Intermediate Hamiltonians for the attractive Hellmann potential

In the continuum in three dimensions, H = −½∇² + V(r) in atomic units, with V(r) = −(1 + 0.5e^(−r))/r. Bound the lowest level E with ℓ = 0 and with ℓ = 1, by splitting off a solvable Coulomb Hamiltonian H₀ and projecting the rest on N functions. Errors, in brackets, are relative to the binding energy.

Bounds are rounded outwards (lower ones down, upper ones up), and the Sturmians' κ and Z in the safe direction. Errors come from the printed numbers.

Write H = H₀ + W with W > 0. By Cauchy–Schwarz, W ≥ Σ|i⟩(B⁻¹)ᵢⱼ⟨j| for any N functions, where Bᵢⱼ = ⟨i|1/W|j⟩. Bazley takes H₀'s lowest eigenstates, so the levels are bounded below by those of an N×N matrix, but capped at the first level of H₀ that is left out. Ritz's upper bound uses ⟨i|W|j⟩ in place of B⁻¹. Integrals and eigenvalues are enclosed in interval arithmetic, and errors are measured from the middle of a validated node count's interval. The tables give that matrix's lowest eigenvalue, the cap, and the resulting bounds.

For ℓ = 0, −0.80074248 < E < −0.80074247, and the next level is between −0.15107 and −0.15106. The base potential −1.5/r leaves W = 0.5(1 − e^(−r))/r. H₀'s levels begin −9/8, −9/32 and −1/8, and its first two reduced radial functions are r e^(−3r/2) and (1 − 3r/4)r e^(−3r/4). In the first, ⟨1/W⟩ ≈ 3.211364, whose inverse 0.311394 replaces ⟨W⟩ = 21/64 = 0.328125. For N = 2, with normalized functions, B ≈ [[3.21136, −0.560895], [−0.560895, 8.26567]] and B⁻¹ ≈ [[0.315130, 0.0213842], [0.0213842, 0.122433]].
N | matrix's lowest | cap | lower | Ritz | lower, next level
1 | −0.8136 | −9/32 | −0.814 (1.7%) | −0.7968 (0.49%) | −0.282 (87%)
2 | −0.81057 | −1/8 | −0.8106 (1.2%) | −0.7987 (0.26%) | −0.1582 (4.7%)
3 | −0.80987 | −9/128 | −0.8099 (1.1%) | −0.7991 (0.21%) | −0.1564 (3.5%)
4 | −0.80960 | −0.045 | −0.8096 (1.1%) | −0.7992 (0.19%) | −0.1558 (3.1%)
6 | −0.80938 | −9/392 | −0.8094 (1.1%) | −0.7993 (0.18%) | −0.1554 (2.9%)

Bound Coulomb states are not complete, but the Sturmians Sₙ, which are r e^(−κr) times Laguerre polynomials orthonormal in the weight 1/r, are. With a base −Z/r, they make H₀ + ½κ² diagonal, with entries κ(n + 1) − Z for n = 0, 1, …. Projecting W on Sₙ/r then proves E ≥ −½κ² if that diagonal plus B⁻¹ is positive, and no omitted entry is negative. Any Z ≥ 1.5 keeps W positive, and Z is taken about as large as the omitted entries allow. The Ritz column uses its own κ, at which −½κ² is its result. For N = 1, κ = 1.2668 and Z = 2.5 give the entries −1.2332 and 0.0336, and B⁻¹ ≈ 1.233231 lifts the first to 0.000031. For N = 2, κ = 1.265587 and Z = 3.7 give the entries −2.434413, −1.168826 and 0.096761. Then B ≈ [[0.4101434464, 0.01703242376], [0.01703242376, 0.3973738913]], and the sum [[0.008106011, −0.1046924], [−0.1046924, 1.352183]] has determinant 3.1×10⁻⁷.
N | κ | Z | lower | Sturmian Ritz | time
1 | 1.2668 | 2.5 | −0.8024 (0.21%) | −0.788 (1.6%) | 30 ms
2 | 1.265587 | 3.7 | −0.80086 (0.015%) | −0.7996 (0.14%) | 70 ms
3 | 1.2655035 | 5 | −0.8007496 (0.00089%) | −0.80062 (0.015%) | 0.1 s
From below, one Sturmian beats the best result with six bound states.

For ℓ = 1, −0.134395459 < E < −0.134395458, and the next level is between −0.05819 and −0.05818. With the base −1.5/r, H₀'s levels begin −9/32, −1/8 and −9/128, and its first two reduced radial functions are r²e^(−3r/4) and (1 − r/4)r²e^(−r/2). In the first, ⟨1/W⟩ ≈ 7.03279, whose inverse 0.142191 replaces ⟨W⟩ = 0.1632. For N = 2, with normalized functions, B ≈ [[7.03279, −2.21556], [−2.21556, 16.7466]] and B⁻¹ ≈ [[0.148375, 0.0196299], [0.0196299, 0.0623106]].
N | matrix's lowest | cap | lower | Ritz | lower, next level
1 | −0.13906 | −1/8 | −0.1391 (3.5%) | −0.118 (12%) | −0.1250 (115%)
2 | −0.13799 | −9/128 | −0.1380 (2.7%) | −0.1317 (2.0%) | −0.0704 (21%)
3 | −0.13755 | −0.045 | −0.1376 (2.4%) | −0.1325 (1.4%) | −0.0598 (2.8%)
4 | −0.13735 | −1/32 | −0.1374 (2.2%) | −0.1328 (1.2%) | −0.0597 (2.6%)
6 | −0.13718 | −9/512 | −0.1372 (2.1%) | −0.1330 (1.0%) | −0.0596 (2.4%)

The deeper base −4.1/r, tuned for N = 6, has the levels −2.10125, −1681/1800 and −0.5253125. In its lowest state, ⟨1/W⟩ ≈ 0.411529, whose inverse 2.42996 replaces ⟨W⟩ ≈ 2.96343. For N = 2, with normalized functions, B ≈ [[0.411529, −0.137190], [−0.137190, 0.991943]] and B⁻¹ ≈ [[2.54741, 0.352318], [0.352318, 1.05685]].
N | matrix's lowest | cap | lower | Ritz | lower, next level
1 | 0.3287 | −1681/1800 | −0.934 (595%) | 0.863 (742%) | −0.934 (1510%)
2 | −0.1031 | −0.5253125 | −0.526 (291%) | −0.085 (37%) | −0.526 (804%)
3 | −0.133674 | −0.3362 | −0.337 (151%) | −0.1315 (2.2%) | −0.337 (479%)
4 | −0.134823 | −1681/7200 | −0.234 (74%) | −0.13392 (0.35%) | −0.234 (302%)
6 | −0.134827 | −0.131328 | −0.13483 (0.32%) | −0.13393 (0.35%) | −0.1314 (126%)
The cap sets the lower bound on E at N = 1, 2, 3 and 4.

With Sturmians, the entries are κ(n + 2) − Z. For N = 1, κ = 0.5201 and Z = 1.55 give the entries −0.5098 and 0.0103, and B⁻¹ ≈ 0.509977 lifts the first to 0.00018. For N = 2, κ = 0.51867 and Z = 2.07 give the entries −1.03266, −0.51399 and 0.00468. Then B ≈ [[0.9672279, 0.03325618], [0.03325618, 0.9768339]], and the sum [[0.00243414, −0.0352396], [−0.0352396, 0.510925]] has determinant 1.8×10⁻⁶.
N | κ | Z | lower | Sturmian Ritz | time
1 | 0.5201 | 1.55 | −0.13526 (0.64%) | −0.13343 (0.72%) | 40 ms
2 | 0.51867 | 2.07 | −0.13451 (0.085%) | −0.13405 (0.26%) | 90 ms
3 | 0.518519 | 2.5 | −0.134431 (0.026%) | −0.13427 (0.093%) | 0.1 s
4 | 0.518464 | 3.1 | −0.1344025 (0.0052%) | −0.134350 (0.034%) | 0.2 s
6 | 0.5184518 | 4.1 | −0.13439614 (0.00051%) | −0.1343894 (0.0045%) | 0.4 s
From below, two Sturmians beat the best result with six bound states.